Replacing the long-range repulsion in catechol by a short-range lower bound

The molecule is C₆H₆O₂, with the SMILES Oc1ccccc1O. Its eight heavy atoms, numbered in that order, have one π orbital each, and the eight bonds are 1–2–…–8 and 2–7. The Hamiltonian is H = −t Σ hᵢⱼ + Σ εᵢnᵢ + U Σ nᵢ↑nᵢ↓ + Σ Vᵢⱼ(nᵢ − zᵢ)(nⱼ − zⱼ), where hᵢⱼ = Σσ (c†ᵢσ cⱼσ + h.c.) hops along a bond. Here t = 2.4 eV and U = 11.26 eV. The site energy εᵢ is −12 eV on oxygens 1 and 8, and 0 elsewhere. The core charge zᵢ is 2 on atoms 1 and 8, and 1 elsewhere. The geometry is idealized as flat, with bonds of 1.4 Å, regular rings and radial bonds from the rings. The last sum has each pair of atoms once. At r Å apart, Vᵢⱼ is Ohno's form U/√(1 + (Ur/14.4)²) rounded to 0.01 eV, which at the shortest distances gives 7.59 eV at 1.40 Å, 5.25 eV at 2.425 Å and 4.68 eV at 2.80 Å.

E₀ is the lowest energy of this finite Pariser–Parr–Pople model with 10 π electrons. How much of the repulsion can a short-range model keep, while staying below it as an operator?

Bounds are rounded outwards (lower ones down, upper ones up), and the uniform repulsion W is rounded down. Errors come from the printed numbers.

Up to one-body terms the repulsion is ½Σᵢⱼ Vᵢⱼnᵢnⱼ, with Vᵢᵢ = U. Its rows for inequivalent atoms are:
atom 1: 11.26, 7.59, 5.25, 3.67, 3.28, 3.67, 5.25, 4.68
atom 2: 7.59, 11.26, 7.59, 5.25, 4.68, 5.25, 7.59, 5.25
atom 3: 5.25, 7.59, 11.26, 7.59, 5.25, 4.68, 5.25, 3.67
atom 4: 3.67, 5.25, 7.59, 11.26, 7.59, 5.25, 4.68, 3.28

Put xᵢ = nᵢ − ρᵢ, with ρ = (1.9, 1.03, 1.05, 1.02, 1.02, 1.05, 1.03, 1.9) rounded from the symmetry-averaged density of H's numerical ground state, so that Σxᵢ = 0; all eigenvalues below are on such neutral vectors. If V − W is positive semidefinite on them, dropping ½x·(V − W)x can only lower the energy. This is Onsager's argument, and it leaves the repulsion W and a one-body potential. The simpler model's ground state, tried in the full H, also gives an upper bound. A uniform on-site W can be as large as V's least eigenvalue, 1.734 eV, whose charge pattern is (0.17, −0.52, 0.34, −0.29, 0.29, −0.34, 0.52, −0.17). With W = 1.73 eV, the dropped term's mean in H's numerical ground state is spread over V's eigenvectors as follows.

eigenvalue v | ⟨x²⟩ along it | ½(v − 1.73)⟨x²⟩
1.734 | 0.8081 | 0.002
2.589 | 0.5475 | 0.235
2.936 | 0.5312 | 0.320
4.968 | 0.2339 | 0.379
5.663 | 0.2089 | 0.411
10.514 | 0.1574 | 0.691
12.121 | 0.1359 | 0.706

A small semidefinite program then chooses, for each of three ranges, a W that is positive semidefinite on neutral vectors and makes that mean nearly least, and V − W ⪰ 0 is checked exactly after rounding. The table has one entry of each symmetry class where some W isn't 0.

atom or pair | V | W on-site | W up to one bond | W up to two bonds
1 | 11.26 | 4.04 | 5.33 | 5.82
2 | 11.26 | 0.84 | 4.87 | 5.52
3 | 11.26 | 2.59 | 4.55 | 6.40
4 | 11.26 | 1.72 | 5.28 | 7.33
1–2 | 7.59 | 0 | 1.88 | 2.70
2–3 | 7.59 | 0 | 1.69 | 2.39
2–7 | 7.59 | 0 | 1.81 | 1.88
3–4 | 7.59 | 0 | 1.78 | 3.21
4–5 | 7.59 | 0 | 2.16 | 3.87
1–3 | 5.25 | 0 | 0 | 1.22
1–7 | 5.25 | 0 | 0 | 0.50
2–4 | 5.25 | 0 | 0 | 0.50
2–6 | 5.25 | 0 | 0 | 0.12
3–5 | 5.25 | 0 | 0 | 1.05

Each interacting model's energy is certified by Cholesky factorization in every spin sector, in about 0.9 s. The best determinant found gives −40.252 eV, which is 0.803 eV above the last row's upper bound. Errors are measured from that bound, as shares of this correlation energy.

W | largest eigenvalue of V − W | dropped term's mean in H's state | Σ⟨nᵢ↑nᵢ↓⟩ in the simpler model | E₀ ≥ | E₀ ≤ | lower bound's error
none (Hartree) | 12.12 | 5.013 | 3.33 | −46.990 | −39.846 | 739%
uniform on-site | 10.39 | 2.744 | 3.23 | −44.235 | −40.480 | 396%
on-site | 9.87 | 2.568 | 3.25 | −43.991 | −40.597 | 366%
up to one bond | 4.68 | 0.853 | 3.18 | −41.955 | −41.004 | 112%
up to two bonds | 2.73 | 0.238 | 3.12 | −41.309 | −41.038 | 32%
all of V | 0.00 | 0.000 | 3.13 | −41.056 | −41.055 | –

Cutting V off in the fluctuations x, while keeping the one-body potential, isn't safe. Taking U alone or U and the bonds' Vᵢⱼ as W leaves least eigenvalues of −9.53 and −10.10 eV in V − W, and gives energies of about −34.236 and −44.279 eV, the first of which is above E₀.